Moment hierarchy for the spin-1/2 XY model on an eight-coordinated tetragonal net, J = (1, 0.5, 0.3)

Spins 1/2 with Pauli matrices X, Y, Z sit on an infinite eight-coordinated tetragonal net. Its 3D cell has four sites (A1 to A4), and A4(1,0,1) is A4 shifted by (1,0,1) cells. Each cell's 16 bonds form three symmetry classes:
class 1, J₁ = 1: A1–A4(1,0,1), A1–A4(0,−1,1), A2–A3, A2–A3(1,−1,0) (making chains)
class 2, J₂ = 0.5: A1–A2, A1–A2(1,0,0), A1–A2(0,−1,0), A1–A2(1,−1,0), A3–A4, A3–A4(−1,0,0), A3–A4(0,1,0), A3–A4(−1,1,0) (making sheets)
class 3, J₃ = 0.3: A1–A1(1,1,0), A2–A2(1,−1,0), A3–A3(1,−1,0), A4–A4(1,1,0) (making chains)
H = Σ J (XᵢXⱼ + YᵢYⱼ) counts each bond once. Bound the ground-state energy per site, e.

Bounds and proved ranges are rounded outwards (lower ends down, upper ends up). Gaps and percentages come from the printed numbers.

Let t₁, t₂, t₃ be the means of ⟨XX + YY⟩ over each class. Then e = t₁ + t₂ + 0.3 t₃. Averaged over spin rotations about z, a bond has ⟨XX⟩ = ⟨YY⟩ = t/2. Squares give a first bound. Products are symmetrized, so that anticommuting strings cancel, and a string outside H is bounded by ±1.
Call A1 site 0 and A4(1,0,1), A4(0,−1,1), A2, A2(1,0,0), A2(0,−1,0), A2(1,−1,0), A1(1,1,0), A1(−1,−1,0) sites 1 to 8, with T₁ = X₀X₁+X₀X₂+Y₀Y₁+Y₀Y₂, T₂ = X₀X₃+X₀X₄+X₀X₅+X₀X₆+Y₀Y₃+Y₀Y₄+Y₀Y₅+Y₀Y₆ and T₃ = X₀X₇+X₀X₈+Y₀Y₇+Y₀Y₈. For V = 5.6 + T₁ + 0.5 T₂ + 0.1 T₃,
  0 ≤ V² = 31.36 + 11.2 T₁ + 5.6 T₂ + 1.12 T₃ + T₁² + T₁T₂ + 0.2 T₁T₃ + 0.25 T₂² + 0.1 T₂T₃ + 0.01 T₃².
On average T₁ = 2t₁, T₂ = 4t₂, T₃ = 2t₃, T₁² ≤ 8 + 2t₃, T₁T₂ ≤ 16, T₁T₃ ≤ 4 + 2t₁, T₂² ≤ 36 + 2t₃, T₂T₃ ≤ 12 + 2t₂ and T₃² ≤ 12, so 22.8 t₁ + 22.6 t₂ + 4.74 t₃ ≥ −66.48.
Multiplying by 0.04386 gives e ≥ −2.91582 + R, with the remainder R = −0.000008 t₁ + 0.00877 t₂ + 0.09211 t₃ (rounded away from zero). Since t₁ ≤ 2, t₂ ≥ −2 and t₃ ≥ −2, R ≥ −0.20178. So e ≥ −3.1176.

Any state bounds e from above. These repeat a unit along the given cell vectors, perhaps with commuting or disjoint gates on top, so that interval arithmetic can evaluate them on the infinite lattice.
optimized unit | repeated by | e ≤
four unentangled spins | (1,0,0) (0,1,0) (0,0,1) | −1.7 + 10⁻⁶
four spins with 16 commuting gates exp(−iθSᶻSᶻ), one a bond, in local axes | (1,0,0) (0,1,0) (0,0,1) | −1.8342
two 12-site clusters | (2,0,0) (0,3,0) (0,0,1) | −1.7901
one 16-site cluster joined by four 4-site gates | (2,0,0) (1,−2,0) (0,0,1) | −1.8094

The matrix ⟨P†Q⟩ over any list of operators is positive semidefinite in every state. A ground state averaged over symmetries keeps its energy, so entries can be equated under translations and 16 point operations, and many vanish or coincide by spin symmetries and time reversal. Optimizing over the remaining entries, or moments, is a semidefinite program, whose dual certificate is verified in interval arithmetic. The list is centred on A1, with 1 included, and reach is the sum of an operator's sites' distances from the centre, in bonds. For example, with A1, A4(1,0,1), A2, A1(1,1,0) as sites 0 to 3, the matrix's real part includes
P \ Q | X₀ | X₁ | X₂ | iZ₀Y₂ | iZ₀Y₃
X₀ | 1 | (1/2)t₁ | (1/2)t₂ | (1/2)t₂ | (1/2)t₃
X₁ | (1/2)t₁ | 1 | ⟨X₁X₂⟩ | 0 | 0
X₂ | (1/2)t₂ | ⟨X₁X₂⟩ | 1 | −⟨Z₀Z₂⟩ | 0
iZ₀Y₂ | (1/2)t₂ | 0 | −⟨Z₀Z₂⟩ | 1 | ⟨Y₂Y₃⟩
iZ₀Y₃ | (1/2)t₃ | 0 | 0 | ⟨Y₂Y₃⟩ | 1

rung | operators added (how many) | moments | e ≥ | relative gap to −1.8342 | uncertified t₁, t₂, t₃ | seconds
1 | X, Y, Z to reach 1 (27); H's own bond strings to reach 1 (16) | 24 | −2.1774 | 19% | −1.28, −1.28, 1.28 | <0.1
2 | X, Y, Z to reach 3 (453); H's own bond strings to reach 3 (116) | 915 | −2.1693 | 18% | −1.30, −1.24, 1.20 | 2
3 | other Pauli strings on bonds to reach 2 (98) | 1185 | −1.9039 | 3.8% | −1.16, −1.02, 0.89 | 2
4 | other Pauli strings on bonds to reach 4 (658) | 4224 | −1.8975 | 3.5% | −1.15, −1.01, 0.88 | 35

Starting from rung 3's −1.9039, each group of operators is either dropped or extended by one shell, and the extensions' gains were used to choose rung 4:
operators | e ≥ if dropped | next reach (how many) | moments | e ≥ if extended
X, Y, Z | −2.0555 | not run | – | –
H's own bond strings | −1.9039 | 4 (188) | 1658 | −1.9039
other Pauli strings on bonds | −2.1693 | 3 (406) | 2837 | −1.8979
Dropping other Pauli strings on bonds costs most, 0.2654 or 381% of that rung's gap. Of the extensions that were run, that of other Pauli strings on bonds gains most, 0.006 or 8.6% of that rung's gap.

Rung 4 raises the −3.1176 worked out above to −1.8975, with a separate certificate that isn't printed. So −1.8975 ≤ e ≤ −1.8342, which is 0.1342 to 0.1975 below the unentangled state's −1.7. Diagonalizing 16 sites with periods (2,0,0) (1,−2,0) (0,0,1) gives an uncertified −1.9105, which the lower bound rules out for the infinite lattice. Minimizing and maximizing a mean under rung 3 and e ≤ −1.8342 bounds it too.
symmetry-averaged mean | rung 4, uncertified | best trial state | proved range
t₁ | −1.153 | −1.119 | −1.258 to −0.986
t₂ | −1.010 | −0.991 | −1.109 to −0.823
t₃ | 0.885 | 0.918 | 0.491 to 1.057
XX on A1–A1(1,0,0) (2 steps) | 0.475 | not run | 0.318 to 0.554
XX on A1–A1(1,−1,0) (2 steps) | 0.465 | not run | 0.236 to 0.594
XX on A1–A4(0,0,1) (3 steps) | −0.474 | not run | −0.593 to −0.286
XX on A1–A4(−1,0,1) (3 steps) | −0.460 | not run | not run

At other values of J₂, rung 3 and a state with commuting gates, its repeating unit and angles chosen afresh for each row, give these bounds, beside the rung's uncertified means:
J₂ | e ≥ | e ≤ | relative gap | t₁ | t₂ | t₃ | XX on A1–A1(1,0,0)
−0.1 | −1.1947 | −1.1196 | 6.7% | −1.27 | 0.64 | 0.66 | 0.30
0.1 | −1.1947 | −1.1196 | 6.7% | −1.27 | −0.64 | 0.66 | 0.30
0.3 | −1.5144 | −1.4510 | 4.4% | −1.21 | −0.92 | 0.83 | 0.43
0.7 | −2.3191 | −2.2382 | 3.6% | −1.12 | −1.05 | 0.91 | 0.49
0.9 | −2.7453 | −2.6520 | 3.5% | −1.09 | −1.07 | 0.92 | 0.50
1.3 | −3.6140 | −3.4939 | 3.4% | −1.04 | −1.09 | 0.92 | 0.50